Charge transfer with four strictly correlated electrons on 5 sites of a triangular lattice

A finite lattice model has four electrons, at most two per site. Along two unit vectors at 60°, the sites are A (1,0), B (2,0), C (1,1), D (0,2), E (1,2):

  A B
   C
  D E

The screened pair energy 200 exp(−r/5)/r is rounded to w = 164, 82, 67 at squared distances r² = 1, 3, 4. A pair on one site has w = 330. For 0 ≤ x ≤ 1 the mean occupations are ρ = A 1.9 − x, B 0.2, C 0.4, D x, E 1.5. A plan is a mixture of configurations (lists of occupied sites) with these means, and V(x) is the least mean repulsion of any plan.

The pair energies are
    A   B   C   D   E
A 330 164 164  82  67
B     330 164  67  82
C         330 164 164
D             330 164
E                 330

Lower bounds. For a potential u on the sites, let c be the least of repulsion minus summed u over the 45 configurations. Averaging over a plan gives V(x) ≥ c + Σ u_i ρ_i(x), a line of slope u_D − u_A. Each u below is optimal at the stated x, and a configuration that attains c is in brackets.
1. At x = 0, u = (248, 97, 179, 0, 151) has c = 874 − 744 = 130 (AABE) and Σuρ = 788.7 − 248x, so V ≥ 918.7 − 248x.
2. At x = 1, u = (0, 0, 179, 97, 248) has c = 626 − 345 = 281 (ABDE) and Σuρ = 443.6 + 97x, so V ≥ 724.6 + 97x.
3. Lines 1 and 2 cross at x ≈ 0.56, where u = (151, 0, 179, 97, 248) has c = 928 − 798 = 130 (AAEE) and Σuρ = 730.5 − 54x, so V ≥ 860.5 − 54x.
4. Lines 1 and 3 cross at x = 0.3, where u = (151, 0, 179, 0, 151) has c = 956 − 632 = 324 (AACE) and Σuρ = 585 − 151x, so V ≥ 909 − 151x.

Upper bounds. At both ends, and wherever the highest line changes, a plan attains it:
x = 0: 0.5 AAEE + 0.3 AACE + 0.1 AABE + 0.1 ABCE costs 0.5·928 + 0.3·956 + 0.1·874 + 0.1·805 = 918.7.
Lines 1 and 4, x = 9.7/97 = 0.1: 0.5 AAEE + 0.3 AACE + 0.1 ABCE + 0.1 ABDE costs 0.5·928 + 0.3·956 + 0.1·805 + 0.1·626 = 893.9.
Lines 4 and 3, x = 48.5/97 = 0.5: 0.4 AAEE + 0.3 ACDE + 0.2 ABDE + 0.1 ACEE costs 0.4·928 + 0.3·805 + 0.2·626 + 0.1·956 = 833.5.
Lines 3 and 2, x = 135.9/151 = 0.9: 0.4 ADEE + 0.3 ACDE + 0.2 ABDE + 0.1 ACEE costs 0.4·874 + 0.3·805 + 0.2·626 + 0.1·956 = 811.9.
x = 1: 0.5 ADEE + 0.3 ACDE + 0.1 ABDE + 0.1 BCDE costs 0.5·874 + 0.3·805 + 0.1·626 + 0.1·805 = 821.6.
Mixing neighbouring plans attains it in between, so V is exact throughout. Its greatest sag below its end-to-end chord is 36.65, and relative to that the largest gap was 139% with 2 lines and 53% with 3.

At a kink two potentials are optimal, so their difference stops a combination of counts n from fluctuating:
x | slope | in every optimal plan
0.1 | −248 → −151 | n(AB) = 2
0.5 | −151 → −54 | n(DE) = 2
0.9 | −54 → 97 | n(A) = 1
For any bias b between −54 and 97, V(x) − bx is least at x = 0.9.